Resonant atoms and molecules on the rectangular lattice at filling 1

Each site of the infinite rectangular lattice holds any number of atoms a and molecules b, with n = n_a + 2n_b. A site has 2 horizontal bonds and 2 vertical bonds.
H = −Σ_horizontal K_ij − 2 Σ_vertical K_ij + Σ u_i, with K_ij = a_i†a_j + ½b_i†b_j + h.c. and u = 30n(n − 1) + 30n_b − (15/2)(b†a² + h.c.).
Bound e, the lowest energy per site at mean density ⟨n⟩ = 1.

Bounds and percentage ranges are rounded outwards (lower ends down, upper ends up), and the tail's coefficients down. Gaps and other percentages come from the printed numbers.

Anderson's bound writes H as a sum of overlapping cluster Hamiltonians h, each at least its lowest level. A chemical potential handles the density: replacing u by v = u − 4n shifts e by −4. Each h conserves N = Σ n, so small N can be diagonalized (levels at or near the minimum are rounded down, to certified floors). For the tail of large N, h is bounded by a sum of one-site floors, since ±K_ij ≤ n_i + n_j, and b†a² + h.c. ≤ 4n_b + ¼n_a(n_a − 1) gives u ≥ −(225/8)n + (225/8)n².
A horizontal bond has h = −K₁₂ + (1/6)(v₁ + v₂). On |b, 0⟩, |a, a⟩, |a², 0⟩ (symmetrized) it is [79/6, 0, −(5/4)√2; 0, −4/3, −2; −(5/4)√2, −2, 26/3]. For N = 0…2 the lowest levels are 0, −1.667, −1.7262. For whole n the floor is 4.6875n² − (305/48)n ≥ 8n − 239/24 on each end, so h ≥ 8N − 239/12, which is at least 4.0833 from N = 3 on.
A vertical bond has 2 times the h of a horizontal bond.
So e ≥ 4 − 1.7262 − 3.4524 ≥ −1.179.

For the star of bonds around a site, let h be 0.84u − 22.83n at the centre, plus the mean of 0.03u − K over its 2 horizontal neighbours, plus the mean of 0.13u − 2.53n − 2K over its 2 vertical neighbours. For N = 0…10 the lowest levels are 0, −22.944, −24.439, −25.706, −25.782, −25.7836, −25.045, −24.173, −22.656, −20.945, −18.92. For whole n the floor is 23.625n² − 49.455n ≥ 2n − 27.83 on the centre, 0.42187n² − 0.92188n ≥ 2n − 4.96881 on each of 2 tips and 1.8281n² − 4.0932n ≥ 2n − 4.874 on each of 2 tips, so h ≥ 2N − 47.516, which is at least −25.516 from N = 11 on. The stars add up to H with u replaced by u − 25.36n, so e ≥ 25.36 − 25.7836 ≥ −0.424.

Trial states bound e from above. The best Gutzwiller product of one-site states that was found has n = 1. On-site energy 0 and hopping 0 give e ≤ 0.000. Products of clusters of 2 sites, holding 1/2 of the vertical bonds, give −0.135. Those of 4 sites, holding 3/4 of the vertical bonds, give −0.203. A pair gas starts from n = 1 everywhere, each site in its lowest state, with energy 0. Exciting a bond to the normalized first-order correction to its two sites costs Δ = 57.945, with matrix element τ = 1.9863 and 3.9725 on horizontal and vertical bonds. Let ψ be the square root of a distribution that excites disjoint bonds with weight y² each, y = 0.034 and 0.067. As ψ ≥ 0 and no off-diagonal element of H is positive, other hops can be dropped, and a bond that is excited with probability w adds at most w(Δ − 2τ/y). The monomer–dimer recursion gives w ≥ 0.0011318 and 0.0044094. With 1 and 1 bonds per site that adds at most −0.33403, so e ≤ −0.334.

In the table, a cluster's bonds first have equal weights within a class, each with its share of its ends. Then each u, n and bond gets its own weight. The chemical potential is optimized for every entry. Sectors up to the listed N are certified one by one, on symmetric states, which hold the lowest level by Perron–Frobenius. Gaps from the reweighted bounds to −0.334 are relative to T = 0.655, the size of the retained hopping energy in the pair gas.
clusters | sites | N ≤ | states in the largest sector | e ≥ (equal) | e ≥ (reweighted) | gap | seconds
bonds | 2, 2 | 18 | 195 | −1.179 | −1.179 | 129% | 0.3
pairs of adjacent bonds of one class | 3, 3 | 6 | 66 | −0.816 | −0.704 | 56% | 0.1
4-rings | 4 | 8 | 282 | −0.688 | −0.688 | 54% | 0.07
stars | 5 | 11 | 5321 | −0.540 | −0.424 | 14% | 2
two 4-rings on one bond | 6, 6 | 11 | 14114 | −0.572 | −0.450 | 18% | 4

Once averaged over the lattice's symmetries, a state has the same ⟨n⟩, ⟨u⟩ and ⟨K⟩ throughout each class, and reweighting exploits that. The optimum of the equally weighted stars has these uncertified averages:
part | averages | its best share of the class's u or K
α: 1 site of degree 4 | ⟨n⟩ = 1.00, ⟨u⟩ = 0.83 | 0.84
β: 2 sites of degree 1 | ⟨n⟩ = 1.00, ⟨u⟩ = 0.15 | 0.03
γ: 2 sites of degree 1 | ⟨n⟩ = 1.00, ⟨u⟩ = 0.37 | 0.13
2 horizontal bonds α–β | ⟨K⟩ = 0.26 | 1.00
2 vertical bonds α–γ | ⟨K⟩ = 0.42 | 1.00
After reweighting, ⟨u⟩ = 0.51 on sites, ⟨K⟩ = 0.24 on horizontal bonds and ⟨K⟩ = 0.35 on vertical bonds. Leaving the weights of n or of u unoptimized gives −0.482 or −0.540. With all weights free, also making equivalent sites agree on every P(n) up to n = 4 gives −0.423. At the reweighted optimum (−0.424) the 5-site cluster has N = 5. Thus −0.423 ≤ e ≤ −0.334, and the Gutzwiller bound is too high by 50% to 65% of T.

With the hopping scaled by s, using reweighted stars:
s | e ≥ | Gutzwiller e ≤
1/4 | −0.023 | 0.000
1/2 | −0.096 | 0.000
3/4 | −0.226 | 0.000
5/4 | −0.699 | 0.000
3/2 | −1.060 | 0.000
2 | −2.068 | −0.273
As e is concave in s, the true hopping energy at s = 1 is at least (−1.06 + 0.334)/0.5 = −1.452 and at most (−0.334 + 0.096)/0.5 = −0.476.